Inner projections for two charged anyons with statistics parameter 2/3 in a trap

Two anyons in a plane gain the phase exp(iπα), α = 2/3, on exchange, and their wavefunction vanishes at contact. They have H = ½(p₁² + p₂² + r₁² + r₂²) + V in oscillator units, with V = 8/r at distance r. E is the third level with relative angular momentum −2 + α and an unexcited centre of mass.

Bounds are rounded outwards (lower ones down, upper ones up). Gaps come from the printed numbers.

Write the state as f(r) times the free r^(4/3) exp(−r²/4). On f, H = 10/3 + K + V, and means ⟨…⟩ have the weight r^(11/3) exp(−r²/2). Here Krᵏ = k rᵏ − k(k + 8/3) rᵏ⁻², so Kr = −(11/3)/r + r, Kr² = −28/3 + 2r², Kr³ = −17r + 3r³ and Kr⁴ = −(80/3)r² + 4r⁴. Its levels are 0, 2, 4, 6, 8, 10, … ⟨Krᵏ⟩ = 0 and ⟨r⟩ = μ = √2 Γ(17/6)/Γ(7/3) ≈ 2.048363 give ⟨r⁻¹⟩ = (3/11)μ, ⟨r²⟩ = 14/3, ⟨r³⟩ = (17/3)μ, ⟨r⁴⟩ = 280/9, ⟨r⁵⟩ = (391/9)μ, ⟨r⁶⟩ = 7280/27, ⟨r⁷⟩ = (11339/27)μ, ⟨r⁸⟩ = 232960/81 and ⟨r⁹⟩ = (396865/81)μ.

Schwarz's inequality gives V ≥ |g⟩⟨g|/⟨g²/V⟩ for any g. Choosing g = (K − ε)f makes this weaker repulsion solvable: it lifts as many of K's levels above ε as the quadratic form G = ⟨fg⟩ + ⟨g²/V⟩ has negative directions. Try f = 1 − (3/7)r² + (9/280)r⁴, with Kf = 4 − (12/7)r² + (9/70)r⁴ and 1/V = r/8:
⟨f²⟩ = ⟨1 − (6/7)r² + (243/980)r⁴ − (27/980)r⁶ + (81/78400)r⁸⟩ = 1 − 4 + 54/7 − 52/7 + 104/35 = 9/35
⟨rf²⟩ = ⟨r − (6/7)r³ + (243/980)r⁵ − (27/980)r⁷ + (81/78400)r⁹⟩ = μ − (34/7)μ + (10557/980)μ − (11339/980)μ + (11339/2240)μ = (6381/15680)μ.
So G ≈ 0.10420(ε − 4)² − 0.25714(ε − 4), negative from 4.000 to 6.468. K's next level is 6, so this proves only E − 10/3 ≥ 6.

At ε = 7.1, two of four levels must be lifted:
f = 1 + 2.79r − 3.879r² + 1.396r³ − 0.151r⁴
g ≈ −10.23/r + 29.104 − 40.751r + 23.8096r² − 5.7236r³ + 0.4681r⁴ (used unrounded)
⟨fg⟩ ≈ −0.7721
⟨g²/V⟩ ≈ 0.5408;
f = 0.01444 − 0.6227r + r² − 0.4587r³ + 0.0625r⁴
g ≈ 2.28323/r − 9.43586 + 11.5964r − 6.76667r² + 1.88067r³ − 0.19375r⁴ (used unrounded)
⟨fg⟩ ≈ −0.0356214
⟨g²/V⟩ ≈ 0.0355970.
G ≈ [[−0.2313, −8.15×10⁻⁶], [−8.15×10⁻⁶, −0.0000244]] is negative definite, so E − 10/3 ≥ 7.1. Bazley's projection on 3, 4, 8, 16 and 32 of K's eigenfunctions gives 6.000, 7.2306, 7.23290, 7.23345 and 7.233666.

Building f from the first n of 1, r, r², …, with Rayleigh–Ritz in the same, encloses E − 10/3. Gaps are relative to V's shift of this level, about 3.23.
n | lower | upper | gap | time
6 | 7.227 | 7.240 | 0.40% | 20 ms
8 | 7.233750285 | 7.233750332 | 1.5×10⁻⁶% | 30 ms
So 10.567083618 ≤ E ≤ 10.567083666.